Ground-state bootstrap of a Kerr oscillator and one linear mode with two-photon driving

Bosonic modes a and b have, with no cut-off on the number of quanta,
  H = a†²a² − a†a + 0.5(a†² + a²) + 4b†b + 0.5(a†b†a + a†ab).
Bound its lowest eigenvalue E₀ on both sides.

Bounds, including derived ones, are rounded outwards (lower ones down, upper ones up). Widths and growth factors come from the printed numbers, and keep two significant digits.

Means are taken in a ground state, averaged over a → −a and complex conjugation, so they are real. The equations of motion are
  [a, H] = 2a†a² + 0.5b†a + 0.5ab + a† − a
  [b, H] = 0.5a†a + 4b
Stationarity, ⟨[O, H]⟩ = 0, gives
  O = b: 0.5⟨a†a⟩ + 4⟨b⟩ = 0
  O = a²: 4⟨a†a³⟩ + ⟨a²b⟩ + ⟨b†a²⟩ + 2⟨a†a⟩ + 1 = 0
  O = b²: ⟨a†ab⟩ + 8⟨b²⟩ = 0
  O = a†ab: 0.5⟨a†²a²⟩ − ⟨a²b⟩ + ⟨b†a²⟩ + 4⟨a†ab⟩ + 0.5⟨a†a⟩ = 0
No operator lowers the ground energy, so ⟨O†[H, O]⟩ ≥ 0:
  O = a: −2⟨a†²a²⟩ − ⟨a†ab⟩ − ⟨a²⟩ + ⟨a†a⟩ ≥ 0
  O = a†: 2⟨a†²a²⟩ + ⟨a†ab⟩ + ⟨a²⟩ + 3⟨a†a⟩ + ⟨b⟩ − 1 ≥ 0
  O = b: −0.5⟨a†ab⟩ − 4⟨b†b⟩ ≥ 0
  O = b†: 0.5⟨a†ab⟩ + 4⟨b†b⟩ + 4 ≥ 0
  O = a†a: −2⟨a²⟩ ≥ 0
  O = a†b: 2⟨a†²b†a²b⟩ − 0.5⟨a†²a²b⟩ + ⟨a†b†ab²⟩ + ⟨b†a²b⟩ − ⟨a†b†ab⟩ − ⟨a†ab⟩ + ⟨b†b²⟩ − 5⟨b†b⟩ ≥ 0

For a short certificate, H equals −1.54 + v†Gv, where the positive pivots of G's Gaussian elimination show that it is a sum of squares:
  v = (a², b, a†a, b†, a†², 1), G = [0.25245, −0.0034, −0.1285, −0.03343, 0, 0.3919; −0.0034, 3.994395, 0.4665, 0, 0.03343, 0.0717; −0.1285, 0.4665, 0.7214, 0.0335, 0.1285, −0.913; −0.03343, 0, 0.0335, 0.005605, 0.0034, −0.0717; 0, 0.03343, 0.1285, 0.0034, 0.02615, −0.1489; 0.3919, 0.0717, −0.913, −0.0717, −0.1489, 1.482095], pivots ≈ 0.25, 4.0, 0.60, 7.2×10⁻⁴, 7.2×10⁻⁵, 0.0050
So E₀ ≥ −1.54.

By themselves, squares O†O with O above weight 2 add nothing, since their leading terms can't cancel. They count in the rows that impose both ⟨O†O⟩ ≥ 0 and ⟨O†[H, O]⟩ ≥ 0. The weights are 1 for a and 2 for b. The table has the least and greatest ⟨H⟩ that the constraints allow, for all O up to a weight, from exactly checked semidefinite duals. The width between them is relative to 0.402, the best upper bound's gain over the best coherent state, whose energy is about −1.067.

constraints | free moments | lower | upper | width | seconds
squares only | 11 | −1.534 | none | — | 0.02
both, weight 2 | 8 | −1.527 | −0.386 | 2.8 | 0.03
both, weight 3 | 21 | −1.527 | −0.386 | 2.8 | 0.2
both, weight 4 | 32 | −1.469366 | −1.46844 | 0.0023 | 0.2
both, weight 5 | 58 | −1.469347213 | −1.46934634 | 2.2×10⁻⁶ | 4
both, weight 6 | 80 | −1.469347210 | −1.469347209 | 2.5×10⁻⁹ | 5

A trial state with 30 oscillator states a mode gives E₀ ≤ −1.469347209. With constraints left out at weight 4, each bound's distance from the opposite end of the best interval, [−1.469347210, −1.469347209], grows by the factor in brackets:

restriction | lower | upper
O above weight 2 only annihilates | −1.527 (×3100) | −0.386 (×1200)
O above weight 2 has at most one creation operator | −1.46949 (×7.6) | −1.411 (×64)
no O above weight 2 mixes modes | −1.4706 (×67) | −1.237 (×260)
⟨O†[H, O]⟩ ≥ 0 only to weight 3, stationarity kept | −1.469416 (×3.7) | −1.422 (×52)
⟨O†O⟩ only to weight 3 | −1.46973 (×20) | −1.298 (×190)

With ⟨H⟩ at most the trial state's energy, the constraints bound other means, beside uncertified values.

mean of | certified at weight 4 | an optimum with squares only
a†a | [1.21099, 1.21115] | 1.38
b†b | [0.02449, 0.02450] | 0.032
a†²a² | [0.65151, 0.65169] | 0.86
a†² + a² | [−1.59923, −1.59915] | −1.75
a†b†ab | [0.03988, 0.03990] | not fixed

The best coherent state, rounded to a = i and b = −0.1, gives E₀ ≤ −1.060. On the Fock states |1, 0⟩, |1, 1⟩, |3, 0⟩, |3, 1⟩, |5, 0⟩,
  H = [−1, 0.5, 0.5√6, 0, 0; 0.5, 3, 0, 0.5√6, 0; 0.5√6, 0, 3, 1.5, √5; 0, 0.5√6, 1.5, 7, 0; 0, 0, √5, 0, 15],
and the vector (1, −0.13, −0.32, 0.08, 0.04) gives E₀ ≤ −1.4607. The ratio ⟨a†²a²⟩/⟨a†a⟩² is in [0.4441, 0.4444], so the number distribution is narrower than Poisson's. The covariance of a†a and b†b is positive, in [0.01020, 0.01025].